Quantum bond vibrations in an acyclic C₁₄H₁₆ skeleton

In a Su–Schrieffer–Heeger model without Coulomb terms, 14 π electrons in all, each of spin ½, move on 14 carbon atoms, bonded along 1–2–3–4–5–6–7–8–9, 4–13–14, 5–10–11–12. The one-electron matrix h has −t on each of the 13 bonds, and each t is the coordinate of its own untruncated oscillator, with the potential (t − 1)²/κ and the quantum ω. In units of an unstrained bond's hopping, κ = 0.6 and ω = 0.1. Enclose the ground energy E, counted from the free oscillators' zero-point energy.

Bounds are rounded outwards (lower ones down, upper ones up), and both terms of a bond's energy are rounded so as to lower it. The tables' gaps come from the printed numbers.

At t = 1, det(x + h) = (x − 1)(x + 1)(x¹² − 12x¹⁰ + 52x⁸ − 100x⁶ + 81x⁴ − 19x² + 1). The occupied Hückel levels are −2.208, −1.691, −1.521, −1.271, −1.000, −0.510, −0.272, which give −16.946. A Lewis structure that doubles 1–2, 3–4, 5–10, 6–7, 8–9, 11–12, 13–14, at t = 1.6, gives E ≤ −7·2.6 = −18.2.

At any geometry the electrons' energy is at least −tr|X|, with X = h − μ, and tr|X| ≤ tr(A + XA⁻¹X)/2 for every matrix A > 0. That is quadratic in the t's, so H lies above a set of softened harmonic oscillators. For μ = 0 and a diagonal A, each atom adds −A/2. A bond gains −ct², with c the mean of 1/A on its two atoms, and its ground energy is −c/(1 − κc) + (ω/2)(√(1 − κc) − 1).
A = 2, as in McClelland's bound, gives E ≥ −14·1 − 13(0.7143 + 0.0082) = −23.3925. Better, take A = 1.5 on the four atoms with one bond, 2 on the eight atoms with two bonds and 2.4 on the two atoms with three bonds:
four bonds of type 1–2: c = 7/12, 1 − κc = 13/20, energy −0.8975 − 0.0097
four bonds of type 2–2: c = 1/2, 1 − κc = 7/10, energy −0.7143 − 0.0082
four bonds of type 2–3: c = 11/24, 1 − κc = 29/40, energy −0.6322 − 0.0075
one bond of type 3–3: c = 5/12, 1 − κc = 3/4, energy −0.5556 − 0.0067
So E ≥ −(4·1.5 + 8·2 + 2·2.4)/2 − 4·0.9072 − 4·0.7225 − 4·0.6397 − 1·0.5623 = −23.0399.

From above, relaxing the bonds to t = 1 + κp, with p the bond order, moves the levels to −2.95, −2.36, −2.13, −1.82, −1.48, −0.88, −0.52, at an elastic cost of 3.705. From the unrounded levels, that determinant gives E ≤ −20.574, and mixing in states with one phonon and one electron–hole pair gives E ≤ −20.606 (20 ms). The unrounded levels' HOMO–LUMO gap goes from 0.543 to 1.043. The tables give upper minus lower bound relative to the upper bound's gain over Hückel, here 3.660. The choice A = |X|, with μ at the Fermi level, makes the inequality exact at one geometry. At the relaxed one its diagonal is 1.38, 1.92, 1.69, 2.06, 2.08, 1.77, 1.77, 1.91, 1.41, 1.66, 1.93, 1.37, 1.89, 1.44. The first two rows are worked above, and each later bound is a separate certificate with a full matrix A.
A | E ≥ | gap
a number | −23.3925 | 76%
by number of bonds | −23.0399 | 67%
|X| with every t ≈ 1.39 | −21.381 | 21%
|X| at the relaxed geometry | −20.749 | 3.9%
optimized (5 ms) | −20.747 | 3.9%

At the relaxed geometry the comparison potential touches the true one and is convex, so for classical nuclei that geometry is the global minimum (to 10⁻⁶ in energy). The optimized A leaves frequencies of 0.60, 0.62, 0.64, 0.67, 0.68, 0.71, 0.73, 0.79, 0.82, 0.83, 0.84, 0.84, 0.86 times ω. Against the determinant it loses 0.173, 1.4% of that in the potential's minimum and 98.6% in zero-point energy, while the phonon admixture gains 0.032. Uncertified:
bonds | Hückel p | relaxed t | mean t in the lower bound
1–2 | 0.85 | 1.54 | 1.53
2–3 | 0.51 | 1.26 | 1.26
3–4 | 0.71 | 1.47 | 1.46
4–5 | 0.42 | 1.22 | 1.23
4–13 | 0.44 | 1.22 | 1.22
5–6 | 0.48 | 1.24 | 1.25
5–10 | 0.68 | 1.46 | 1.44
6–7 | 0.78 | 1.50 | 1.49
7–8 | 0.49 | 1.24 | 1.25
8–9 | 0.87 | 1.55 | 1.54
10–11 | 0.52 | 1.26 | 1.27
11–12 | 0.84 | 1.54 | 1.53
13–14 | 0.89 | 1.56 | 1.55

one change | range of relaxed t | E ≥, relaxed A | E ≥, optimized A | E ≤ | gap
ω = 0.03 | as above | −20.628 | −20.627 | −20.584 | 1.2%
ω = 0.3 | as above | −21.097 | −21.076 | −20.662 | 11%
ω = 0.5 | as above | −21.445 | −21.391 | −20.711 | 18%
ω = 1 | as above | −22.314 | −22.131 | −20.808 | 34%
κ = 0.1 | 1.04 to 1.09 | −17.578 | −17.578 | −17.547 | 5.2%
κ = 0.2 | 1.08 to 1.18 | −18.210 | −18.209 | −18.152 | 4.7%
κ = 0.3 | 1.12 to 1.27 | −18.843 | −18.841 | −18.760 | 4.5%
κ = 1.2 | 1.37 to 2.14 | −24.616 | −24.613 | −24.394 | 2.9%
κ = 1.5 | 1.43 to 2.43 | −26.578 | −26.575 | −26.331 | 2.6%